Two-electron density-matrix bounds for dimethyl peroxide (CH₃OOCH₃), (10e, 10o)

The model geometry is C2, with these bond lengths in Å: C1–O1, C2–O2 1.40; O1–O2 1.42; C1–H1, C2–H6 1.10; C1–H2, C2–H5 1.09; C1–H3, C2–H4 1.09. Angles: O2–O1–C1 110°, H1–C1–O1 112°, H2–C1–O1 111°, H3–C1–O1 104°. Dihedrals: C2–O2–O1–C1 113°, O2–O1–C1–H1 −63°, H2–C1–O1–O2 60°, H3–C1–O1–O2 179°. H is the Coulomb Hamiltonian of 10 electrons in the 10 natural orbitals of a ¹A CASSCF/cc-pVDZ solution, with 12 inner orbitals (6 a, 6 b) kept full. This finite model is defined by its integrals in double precision, and its lower bounds say nothing about the continuum.

Orbitals (C2 labels; main atomic weights):
1 (a): σ(C1–H2, C2–H5); C 2p 40%, H2/H5 1s 40%
2 (b): σ(C1–H2, C2–H5); H2/H5 1s 39%, C 2p 37%
3 (b): σ(C–O); O 2p 53%, C 2p 34%
4 (a): σ(C–O); O 2p 59%, C 2p 31%
5 (a): σ(O1–O2); O 2p 96%
6 (b): σ*(O1–O2); O 2p 82%, O 2s 12%
7 (a): σ*(C–O); C 2p 34%, O 2p 24%, C 2s 20%
8 (b): σ*(C–O); C 2p 38%, O 2p 25%, C 2s 21%
9 (b): σ*(C1–H2, C2–H5); H2/H5 1s 49%, C 2p 37%
10 (a): σ*(C1–H2, C2–H5); H2/H5 1s 48%, C 2p 38%

The determinant Φ with occupations |2222200000⟩ lies at −228.8425 hartree. E is H's lowest singlet eigenvalue, in millihartree (mEh) from there, and −E will be called the correlation energy. How closely does each positivity condition bound E, and what does it forbid?

Energy bounds are rounded outwards (lower ones down, upper ones up). The gaps and percentages that follow come from the printed numbers, and are rounded down where marked ≥.

⟨H⟩ is linear in the one- and two-electron density matrices (the moments), so its minimum under conditions that every state obeys is a lower bound, here certified in interval arithmetic. The minimizing moments are called the optimum. With annihilators a, occupations n = a†a and their total N, ⟨B†B⟩ ≥ 0 for any linear combination B of monomials aa (D), a†a† (Q) or a†a (G). For aaa (T1) or a†aa (T2), the three-electron terms cancel in ⟨B†B + BB†⟩ ≥ 0. The moments are spin-invariant, and obey the sum rules ⟨X(N − 10)⟩ = ⟨XS_z⟩ = 0 for X = 1 or a†a. So the 10 electrons form 15 singlet and 30 triplet pairs, as do the 10 holes. The 1,355 distinct moments fill blocks of these sizes.
operators | A | B
D, Q, spin 0 | 30 | 25
D, Q, spin 1 | 20 | 25
G, spin 0 | 50 | 50
G, spin 1 | 50 | 50
T1, spin 1/2 | 165 | 165
T1, spin 3/2 | 60 | 60
T2, spin 1/2 | 500 | 500
T2, spin 3/2 | 225 | 225

H couples Φ by V = 237 mEh to a function with occupations |2222020000⟩ that lies Δ = 1319 above it, so those two alone reach about Δ/2 − √(V² + Δ²/4) = −41. Full CI (9,752 ¹A functions) gives a state Ψ with the leading weights |2222200000⟩ 0.930, |2222020000⟩ 0.024, |2211201100⟩ 0.0065, |1122200011⟩ 0.0047, |2212111000⟩ 0.0035, |2221110100⟩ 0.0033 and occupations 1.982, 1.982, 1.976, 1.975, 1.941, 0.060, 0.025, 0.024, 0.018, 0.018. Ψ proves E ≤ −137.076 and is numerically exact, so a lower bound's gap to that is its own slack. Among cheaper upper bounds, CISD (182 functions) gives −130.2, CISDT (1,030 functions) gives −130.5 and CISDTQ (3,328 functions) gives −136.934.

In the ladder, Pauli caps each spin orbital at one electron. An eigenvalue is the least value of a condition's mean square over B with coefficients of norm 1, and the last column has those below −10⁻⁵ of the next two conditions, at each optimum.
conditions | E ≥ | gap | gap over −E | seconds | eigenvalues
D | −7167 | 7029.924 | 5128% | 0.8 | Q −3.9, G −20
D+Pauli | −5810 | 5672.924 | 4139% | 0.7 | Q −1.0, G −7.0
DQ | −2245 | 2107.924 | 1538% | 0.7 | G −4.0, T1 −0.50
DG | −148.79 | 11.714 | 8.5% | 1.1 | Q −0.028, T1 −0.027
DQG | −145.75 | 8.674 | 6.3% | 1.2 | T1 −0.0051, T2 −0.0094
DQG+T1 | −139.64 | 2.564 | 1.9% | 3.0 | T2 −0.0036
DQG+T2 | −137.429 | 0.353 | 0.26% | 30 | –
DQG+T1+T2 | −137.428 | 0.352 | 0.26% | 33 | –

D alone lets orbital 4 [σ(C–O)] hold 3.09 electrons, and Pauli closes 19% of the D gap.

The D+Pauli optimum violates Q, for example on orbitals 1 [σ(C1–H2, C2–H5)] and 4 [σ(C–O)]. For B = a†₁↑a†₄↑, B†B = (1−n₁↑)(1−n₄↑) = 1 − n₁↑ − n₄↑ + n₁↑n₄↑ has the rounded mean 0.000 in Ψ, but −0.919 in that optimum. In all, Q closes 63% of the D+Pauli gap. Imposing this inequality alone gains next to nothing. All of Q on these 2 orbitals gives E ≥ −5741, or 1.9% of the gain from Q.

The DQ optimum violates G, for example on orbitals 3 [σ(C–O)], 8 [σ*(C–O)] and 10 [σ*(C1–H2, C2–H5)]. Take B₁ = a†₃↑a₁₀↑ and B₂ = a†₈↑a₁₀↑.
rounded mean of | Ψ | DQ
B₁†B₁ = (1−n₃↑)n₁₀↑ = n₁₀↑ − n₃↑n₁₀↑ | 0.001 | −0.245
B₂†B₂ = (1−n₈↑)n₁₀↑ = n₁₀↑ − n₈↑n₁₀↑ | 0.009 | −0.302
B₁†B₂ = −n₁₀↑a†₈↑a₃↑ | 0.000 | −0.773
The last column's −0.302 for B₂ is already impossible, and the cross term makes it worse. For B = B₁ + B₂, ⟨B†B⟩ = −0.245 − 0.302 − 2×0.773 = −2.093, against 0.010 in Ψ. In all, G closes 99.6% of the DQ gap. Imposing this 2×2 block alone gives E ≥ −2242, or 0.1% of the gain from G. All of G on these 3 orbitals gives E ≥ −2241, or 0.2% of that gain.

The DG optimum violates Q, for example on orbitals 4 [σ(C–O)], 5 [σ(O1–O2)] and 6 [σ*(O1–O2)]. Take B₁ = a†₆↑a†₆↓, B₂ = a†₅↑a†₅↓ and B₃ = a†₄↑a†₄↓.
rounded mean of | Ψ | DG
B₁†B₁ = (1−n₆↑)(1−n₆↓) = 1 − n₆↑ − n₆↓ + n₆↑n₆↓ | 0.966 | 0.965
B₂†B₂ = (1−n₅↑)(1−n₅↓) = 1 − n₅↑ − n₅↓ + n₅↑n₅↓ | 0.025 | 0.026
B₃†B₃ = (1−n₄↑)(1−n₄↓) = 1 − n₄↑ − n₄↓ + n₄↑n₄↓ | 0.005 | 0.006
B₁†B₂ = a₆↓a₆↑a†₅↑a†₅↓ = a†₅↑a†₅↓a₆↓a₆↑ | −0.155 | −0.161
B₁†B₃ = a₆↓a₆↑a†₄↑a†₄↓ = a†₄↑a†₄↓a₆↓a₆↑ | −0.011 | −0.038
B₂†B₃ = a₅↓a₅↑a†₄↑a†₄↓ = a†₄↑a†₄↓a₅↓a₅↑ | 0.002 | −0.007
For B = B₁ + 4B₂ + 3B₃, the last column gives ⟨B†B⟩ = 0.965 + 16×0.026 + 9×0.006 − 8×0.161 − 6×0.038 − 24×0.007 = −0.249, against 0.153 in Ψ. In all, Q closes 26% of the DG gap. Imposing this 3×3 block alone gives E ≥ −148.57, or 7.2% of the gain from Q. All of Q on these 3 orbitals gives E ≥ −148.53, or 8.6% of that gain.

The DQG optimum violates T1, for example on orbitals 4 [σ(C–O)], 5 [σ(O1–O2)] and 6 [σ*(O1–O2)]. Take B₁ = a₆↑a₅↓a₅↑ and B₂ = a₆↑a₅↑a₄↓ (braces are anticommutators).
rounded mean of | Ψ | DQG
{B₁†, B₁} = n₅↑n₅↓n₆↑ + (1−n₅↑)(1−n₅↓)(1−n₆↑) = 1 − n₅↑ − n₅↓ − n₆↑ + n₅↑n₅↓ + n₅↑n₆↑ + n₅↓n₆↑ | 0.0010 | 0.0000
{B₂†, B₂} = n₄↓n₅↑n₆↑ + (1−n₄↓)(1−n₅↑)(1−n₆↑) | 0.0011 | −0.0001
{B₁†, B₂} = −[n₅↑n₆↑ − (1−n₅↑)(1−n₆↑)]a†₅↓a₄↓ = (1 − n₅↑ − n₆↑)a†₅↓a₄↓ | 0.0005 | 0.0014
The last column's −0.0001 for B₂ is already impossible, and the cross term makes it worse. For B = B₁ − B₂, ⟨B†B + BB†⟩ = 0.0000 − 0.0001 − 2×0.0014 = −0.0029, against 0.0011 in Ψ. In all, T1 closes 70% of the DQG gap. Imposing this 2×2 block alone gives E ≥ −145.66, or 1.5% of the gain from T1. All of T1 on these 3 orbitals gives E ≥ −145.63, or 2.0% of that gain.

The DQG optimum violates T2, for example on orbitals 4 [σ(C–O)], 5 [σ(O1–O2)], 6 [σ*(O1–O2)] and 8 [σ*(C–O)]. Take B₁ = a†₆↓a₆↑a₄↓ and B₂ = a†₈↑a₆↑a₅↑.
rounded mean of | Ψ | DQG
{B₁†, B₁} = n₄↓n₆↑(1−n₆↓) + (1−n₄↓)(1−n₆↑)n₆↓ = n₆↓ + n₄↓n₆↑ − n₄↓n₆↓ − n₆↑n₆↓ | 0.0039 | 0.0018
{B₂†, B₂} = n₅↑n₆↑(1−n₈↑) + (1−n₅↑)(1−n₆↑)n₈↑ | 0.0016 | 0.0001
{B₁†, B₂} = −[n₆↑ + (1−n₆↑)]a†₄↓a†₈↑a₆↓a₅↑ = −a†₄↓a†₈↑a₆↓a₅↑ | 0.0003 | 0.0023
In the last column the cross term's size exceeds the Cauchy–Schwarz limit √(0.0018×0.0001) = 0.0004. For B = B₁ − B₂, ⟨B†B + BB†⟩ = 0.0018 + 0.0001 − 2×0.0023 = −0.0027, against 0.0049 in Ψ. In all, T2 closes 96% of the DQG gap. Imposing this 2×2 block alone gives E ≥ −145.70, or 0.6% of the gain from T2. All of T2 on these 4 orbitals gives E ≥ −144.97, or 9.4% of that gain.

The DQG+T1 optimum violates T2, for example on orbitals 3, 4 [σ(C–O)], 5 [σ(O1–O2)], 6 [σ*(O1–O2)] and 7, 8 [σ*(C–O)]. Take B₁ = a†₄↓a₈↑a₅↑, B₂ = a†₃↓a₇↑a₅↑, B₃ = a†₅↓a₈↑a₅↑ and B₄ = a†₅↓a₆↑a₅↑.
rounded mean of | Ψ | DQG+T1
{B₁†, B₁} = (1−n₄↓)n₅↑n₈↑ + n₄↓(1−n₅↑)(1−n₈↑) = n₄↓ − n₄↓n₅↑ − n₄↓n₈↑ + n₅↑n₈↑ | 0.030803 | 0.031117
{B₂†, B₂} = (1−n₃↓)n₅↑n₇↑ + n₃↓(1−n₅↑)(1−n₇↑) | 0.030635 | 0.031031
{B₃†, B₃} = n₅↑(1−n₅↓)n₈↑ + (1−n₅↑)n₅↓(1−n₈↑) | 0.004635 | 0.004852
{B₄†, B₄} = n₅↑(1−n₅↓)n₆↑ + (1−n₅↑)n₅↓(1−n₆↑) | 0.000939 | 0.000973
{B₁†, B₂} = −[n₅↑ + (1−n₅↑)]a†₃↓a†₈↑a₇↑a₄↓ = −a†₃↓a†₈↑a₇↑a₄↓ | −0.004168 | −0.003253
{B₁†, B₃} = −[n₅↑n₈↑ − (1−n₅↑)(1−n₈↑)]a†₅↓a₄↓ = (1 − n₅↑ − n₈↑)a†₅↓a₄↓ | −0.000963 | −0.001310
{B₁†, B₄} = −[n₅↑ + (1−n₅↑)]a†₅↓a†₈↑a₆↑a₄↓ = −a†₅↓a†₈↑a₆↑a₄↓ | −0.003156 | −0.003883
{B₂†, B₃} = −[n₅↑ + (1−n₅↑)]a†₅↓a†₇↑a₈↑a₃↓ = −a†₅↓a†₇↑a₈↑a₃↓ | 0.000369 | 0.000292
{B₂†, B₄} = −[n₅↑ + (1−n₅↑)]a†₅↓a†₇↑a₆↑a₃↓ = −a†₅↓a†₇↑a₆↑a₃↓ | 0.003117 | 0.004036
{B₃†, B₄} = [n₅↑(1−n₅↓) − (1−n₅↑)n₅↓]a†₈↑a₆↑ = (n₅↑ − n₅↓)a†₈↑a₆↑ | −0.000439 | −0.000498
For B = B₁ − B₂ + B₃ + 8B₄, the last column gives ⟨B†B + BB†⟩ = 0.031117 + 0.031031 + 0.004852 + 64×0.000973 + 2×0.003253 − 2×0.001310 − 16×0.003883 − 2×0.000292 − 16×0.004036 − 16×0.000498 = −0.002098, against 0.024449 in Ψ. In all, T2 closes 86% of the DQG+T1 gap. Imposing this 4×4 block alone gains next to nothing. All of T2 on these 6 orbitals gives E ≥ −139.59, or 2.3% of the gain from T2.

The optima's moments, here and above, are uncertified. In this selection, n with no arrow counts both spins, and S is an orbital's spin.
rounded mean of | Ψ | DQG+T1+T2 | DQG+T1 | DQG | DQ
n₁ | 1.982 | 1.982 | 1.982 | 1.980 | 1.000
n₂ | 1.982 | 1.982 | 1.981 | 1.980 | 1.000
n₃ | 1.976 | 1.975 | 1.974 | 1.974 | 1.000
n₄ | 1.975 | 1.974 | 1.973 | 1.972 | 1.000
n₅ | 1.941 | 1.941 | 1.940 | 1.937 | 1.000
n₆ | 0.060 | 0.060 | 0.062 | 0.063 | 1.000
n₇ | 0.025 | 0.025 | 0.026 | 0.027 | 1.000
n₈ | 0.024 | 0.024 | 0.025 | 0.027 | 1.000
n₉, n₁₀ | 0.018 | 0.018 | 0.018 | 0.020 | 1.000
a†₆↑a†₆↓a₅↓a₅↑ | −0.155 | −0.155 | −0.157 | −0.160 | 0.000
a†₇↑a†₇↓a₄↓a₄↑ | −0.047 | −0.047 | −0.049 | −0.050 | 0.306
a†₈↑a†₈↓a₄↓a₄↑ | −0.041 | −0.041 | −0.039 | −0.036 | −0.259
S₃·S₄ | −0.006 | −0.006 | −0.005 | −0.004 | 0.388
S₇·S₈ | −0.006 | −0.006 | −0.005 | −0.006 | 0.185

So −137.428 ≤ E ≤ −137.076. CISD provably holds at least 130.2/145.75 ≥ 89.3% of the correlation energy by DQG, and 130.2/137.428 ≥ 94.7% by DQG+T1+T2.